Critical couplings of the tail 1/r³ with interior 3 in four dimensions, from Birman–Schwinger traces

In the continuum in four dimensions, H = −∇² − g v(r) (ħ = 1, mass ½), with v(r) = 3 for r < 1 and v(r) = 1/r³ beyond. Bound states with ℓ = 0 appear at couplings g₁ < g₂ < …. Bound the first two from the sums Tₙ = Σⱼ gⱼ⁻ⁿ, then repeat for ℓ = 1 and for ℓ = 2.

Bounds are rounded outwards (lower ones down, upper ones up). Percentages come from the printed numbers.

At zero energy and r < 1 the radial function is f, with f″ + 3f′/r = −g v f and f(0) = 1, and for r > 1 the decaying radial function is h/r², with h″ − h′/r = −g v h and h(∞) = 1. They match when the Jost function D(g) = f h + (f′h − f h′)/2, at r = 1, vanishes. In f = Σ(−g)ⁿfₙ and h = Σ(−g)ⁿhₙ, each order multiplies by v and then turns r^p into r^(p+2)/((p + 2)(p + 4)) inside, and r^(−p) into r^(2−p)/((p − 2)p) outside. With D = Σ(−g)ⁿdₙ:

f₁ = 3r²/8 and h₁ = 1/(3r), so at r = 1, f₁ = 3/8, f₁′ = 3/4, h₁′ = −1/3
d₁ = 3/4 + 1/2 = 5/4 = 1.25
f₂ = 3r⁴/64 and h₂ = 1/(24r²), so at r = 1, f₂ = 3/64, f₂′ = 3/16, h₂′ = −1/12
d₂ = 9/64 + 5/16 + 1/12 = 103/192 ≈ 0.5364583
f₃ = 3r⁶/1024 and h₃ = 1/(360r³), so at r = 1, f₃ = 3/1024, f₃′ = 9/512, h₃′ = −1/120
d₃ = 3/256 + 7/128 + 3/64 + 1/144 = 277/2304 ≈ 0.1202257
d₄ = 12349/737280, d₅ = 70751/44236800, d₆ = 331463/2972712960

Decimals are shown rounded, and later steps use unrounded values. D is the determinant Π(1 − g/gⱼ) of a positive kernel, so T₁ = d₁, T₂ = d₁T₁ − 2d₂, and so on by Newton's identities:

T₂ = 25/16 − 103/96 = 47/96 ≈ 0.4895833
T₃ = 235/384 − 515/768 + 277/768 = 29/96 ≈ 0.3020833
T₄ = 145/384 − 4841/18432 + 1385/9216 − 12349/184320 = 36541/184320 ≈ 0.1982476
T₅ ≈ 0.1316750, T₆ ≈ 0.08769030

Positivity means Tₙ^(−1/n) < g₁ < Tₙ₋₁/Tₙ. By Bonferroni's inequalities, the first zero of D cut off at order n is a lower bound for odd n and an upper one for even n. A validated node count gives 1.5003549 < g₁ < 1.5003550, and brackets give each printed bound's relative error, from the middle of that interval.

n | Tₙ^(−1/n) | Tₙ₋₁/Tₙ | zero at order n
1 | 0.80 (47%) | none | 0.80 (47%)
2 | 1.429 (4.8%) | 2.56 (71%) | none
3 | 1.4903 (0.67%) | 1.63 (8.6%) | 1.33 (11%)
4 | 1.4986 (0.12%) | 1.524 (1.6%) | 1.552 (3.4%)
5 | 1.50002 (0.022%) | 1.5056 (0.35%) | 1.4959 (0.30%)
6 | 1.500288 (0.0045%) | 1.5016 (0.083%) | 1.50073 (0.025%)

Four traces also define a 2×2 Ritz problem, (T₁ − gT₂)(T₃ − gT₄) = (T₂ − gT₃)², or g² − (1767960/102707)g + 2440320/102707 = 0. Its roots G₁ ≈ 1.51335 and G₂ ≈ 15.7003 give g₁ ≤ 1.514, 1.7 times closer than T₃/T₄, and g₂ ≤ 15.71. Taking G₂⁻⁴ ≈ 0.0000165 out of T₄ raises that trace's bound from 1.498642 to g₁ ≥ 1.498673, which removes 1.8% of its error. Taking G₁⁻² ≈ 0.43664 out of T₂ gives g₂ ≥ 4.34, which is 27% below the node count's g₂ ≈ 5.9558.

For ℓ = 1, the divisors are (p + 2)(p + 6) and (p − 2)(p + 2), and D = f h + (f′h − f h′)/4:
f₁ = r²/4 and h₁ = 1/(5r), so at r = 1, f₁ = 1/4, f₁′ = 1/2, h₁′ = −1/5
d₁ = 3/8 + 1/4 = 5/8 = 0.625
f₂ = 3r⁴/128 and h₂ = 1/(60r²), so at r = 1, f₂ = 3/128, f₂′ = 3/32, h₂′ = −1/30
d₂ = 3/64 + 7/80 + 1/40 = 51/320 = 0.159375
f₃ = 3r⁶/2560 and h₃ = 1/(1260r³), so at r = 1, f₃ = 3/2560, f₃′ = 9/1280, h₃′ = −1/420
d₃ = 3/1024 + 27/2560 + 1/120 + 1/720 = 1069/46080 ≈ 0.02319878
d₄ = 57467/25804800
T₂ = 25/64 − 51/160 = 23/320 = 0.071875
T₃ = 23/512 − 51/512 + 1069/15360 = 229/15360 ≈ 0.01490885
T₄ = 229/24576 − 1173/102400 + 1069/73728 − 57467/6451200 = 619/179200 ≈ 0.003454241
Then g² − (8978640/214693)g + 159.6952 = 0, so 4.125 ≤ g₁ ≤ 4.26 and, from T₃, 8.0 ≤ g₂ ≤ 37.6.

For ℓ = 2, the divisors are (p + 2)(p + 8) and (p − 2)(p + 4), and D = f h + (f′h − f h′)/6:
f₁ = 3r²/16 and h₁ = 1/(7r), so at r = 1, f₁ = 3/16, f₁′ = 3/8, h₁′ = −1/7
d₁ = 1/4 + 1/6 = 5/12 ≈ 0.4166667
f₂ = 9r⁴/640 and h₂ = 1/(112r²), so at r = 1, f₂ = 9/640, f₂′ = 9/160, h₂′ = −1/56
d₂ = 3/128 + 9/224 + 1/84 = 29/384 ≈ 0.07552083
f₃ = 3r⁶/5120 and h₃ = 1/(3024r³), so at r = 1, f₃ = 3/5120, f₃′ = 9/2560, h₃′ = −1/1008
d₃ = 3/2560 + 33/8960 + 5/1792 + 1/2016 = 1313/161280 ≈ 0.008141121
d₄ = 27709/46448640
T₂ = 25/144 − 29/192 = 13/576 ≈ 0.02256944
T₃ = 65/6912 − 145/4608 + 1313/53760 = 571/241920 ≈ 0.002360284
T₄ = 571/580608 − 377/221184 + 1313/387072 − 27709/11612160 = 6617/23224320 ≈ 0.0002849168
Then g² − 76.14559g + 551.5848 = 0, so 7.697 ≤ g₁ ≤ 8.11 and, from T₃, 12.7 ≤ g₂ ≤ 68.1.

In these two cases node counts give g₁ ≈ 4.1435 and 7.7652, and g₂ ≈ 11.974 and 19.210, so g₂/g₁ goes from 3.97 to 2.89 and 2.47. Bargmann's 1/T₁ now falls short of g₁ by 61% and 69%, and T₂^(−1/2) by 10% and 14%. These intervals don't order the second ℓ = 0 level and the first ℓ = 2 level, which the node count puts at g ≈ 5.9558 and 7.7652.